Band bottom of a hexagonal array of quantum dots with space group P6̄m2

A particle in the infinite continuum has H = −∇²/(4π²) + V. The cell is spanned by two unit vectors 120° apart and a perpendicular one of length 0.8. With centres in fractional coordinates, V = −2.5 in a ball of radius 0.31 centred at (0, 0, 1/2); V = −2.5 in a ball of radius 0.24 centred at (1/3, 2/3, 0); and V = 0 elsewhere. Bound its least energy E₀.

Bounds are rounded outwards (lower ones down, upper ones up), and each term in a sum's upper bound is rounded up. Percentage widths come from the printed numbers.

The balls fill f = (4π/3)×0.31³/(0.8×√3/2) ≈ 0.180116 and (4π/3)×0.24³/(0.8×√3/2) ≈ 0.08358 of the cell. So ⟨V⟩ ≈ −0.65924, its variance is σ² ≈ 1.2135, and −2.5 ≤ E₀ ≤ −0.659. Wave vectors are listed in the reciprocal basis, so exp(2πi G·r) is periodic for integers G = (h, j, l), and |G|² = (4/3)[h² + hj + j² + 1.171875l²]. The ground state is periodic, and every wave but the constant has kinetic energy t = |G|² ≥ 4/3. Temple's bound fails, since 4/3 − 2.5 doesn't exceed ⟨V⟩. Capping all those t at 4/3 lowers H to 4/3 + V minus 4/3 times the projector on the constant. So E is a lower bound if 4/3 + V − E is positive, with harmonic mean at least 4/3. At E = −1.688 that mean is 1/(0.180116/(4/3 − 0.812) + 0.08358/(4/3 − 0.812) + 0.736304/(4/3 + 1.688)) ≈ 1.3342.

The Fourier coefficients are V(G) = Σ V f F S, where F = 3(sin x − x cos x)/x³ at x = 2π|G| × radius, and S is the mean of exp(−2πi G·r) over the centres. Let w sum |V(G)|² over a set of equivalent G, so that by Parseval the w total σ². Off the constant, H ≥ t − 2.5, so by the Schur complement any E below −7/6 with Σ w/(t − 2.5 − E) ≤ ⟨V⟩ − E is a lower bound. Try E = −1.634, with F and w calculated from unrounded values:

G | count | t | x | F | S | w | w/(t − 0.866) ≤
(1, 0, 0) | 6 | 4/3 | 2.25, 1.74 | 0.577, 0.728 | 1, −0.5 − 0.866i | 0.30717 | 0.6573
(0, 0, 1) | 2 | 1.5625 | 2.43, 1.88 | 0.520, 0.687 | −1, 1 | 0.0164 | 0.0236
(1, 0, 1) | 12 | 139/48 | 3.31, 2.57 | 0.255, 0.479 | −1, −0.5 − 0.866i | 0.4159 | 0.2049
(1, 1, 0) | 6 | 4 | 3.90, 3.02 | 0.109, 0.341 | 1, 1 | 0.08710 | 0.0278
(2, 0, 0) | 6 | 16/3 | 4.50, 3.48 | −0.0007, 0.209 | 1, −0.5 + 0.866i | 0.0116 | 0.0026
(1, 1, 1) | 12 | 5.5625 | 4.59, 3.56 | −0.014, 0.190 | −1, 1 | 0.0254 | 0.0055
(0, 0, 2) | 2 | 6.25 | 4.87, 3.77 | −0.045, 0.138 | 1, 1 | 0.000139 | 0.0001
(2, 0, 1) | 12 | 331/48 | 5.11, 3.96 | −0.066, 0.095 | −1, −0.5 + 0.866i | 0.00816 | 0.0014

The remaining 0.3416, or 28% of σ², has t ≥ 91/12 and adds at most 0.0509. The total, 0.9741, is under ⟨V⟩ − E ≥ 0.9747, so E₀ ≥ −1.634, which beats −1.688.

Now keep all waves below t = Λ, and write [g] for a function's matrix in them. Schur's bound subtracts ([V²] − [V]²)/(Λ − 2.5 − E) from [V]. Capping the kinetic energy at Λ replaces [V] by [1/(Λ + V − E)]⁻¹ − Λ + E, since a positive g is at least [1/g]⁻¹. Either way, E is a lower bound if t plus that matrix has no eigenvalue below E.

waves | Λ | Ritz (upper) | Schur | capped | width/(⟨V⟩ − E₀) | time
1 | 4/3 | −0.65 | −2.05 | −1.69 | 182% | 5 ms
21 | 4 | −1.16 | −1.38 | −1.31 | 26% | 8 ms
47 | 6.90 | −1.213 | −1.276 | −1.265 | 9.1% | 12 ms
149 | 14.1 | −1.225 | −1.244 | −1.242 | 3.0% | 76 ms
393 | 26.9 | −1.2285 | −1.2352 | −1.2349 | 1.1% | 0.7 s
977 | 148/3 | −1.2297 | −1.2324 | −1.2323 | 0.46% | 7.3 s

So −1.2323 ≤ E₀ ≤ −1.2297. The table's percentages take ⟨V⟩ − E₀ as 0.57046. From 149 waves on, the width falls about as Λ^−1.5. The Ritz state has kinetic energy 0.59, and 67% and 6.3% of its weight in the two sets of balls, which fill 18% and 8.4%.

Second-order perturbation theory has Σw/t ≈ 0.2304 + 0.0105 + 0.1436 + 0.0218 + 0.0022 + 0.0046 + 2×10⁻⁵ + 0.0012, plus at most 0.0451. Its energy, in [−1.119, −1.073], is provably too high.

At other strengths:

V scaled by | ⟨V⟩ | capped, one wave | E₀ from 393 waves
−1 | 0.659 | 0.244 | [0.3777, 0.3813]
0.25 | −0.165 | −0.234 | [−0.1951, −0.1946]
1 | −0.659 | −1.688 | [−1.2349, −1.2285]
4 | −2.637 | −9.055 | [−8.120, −8.082]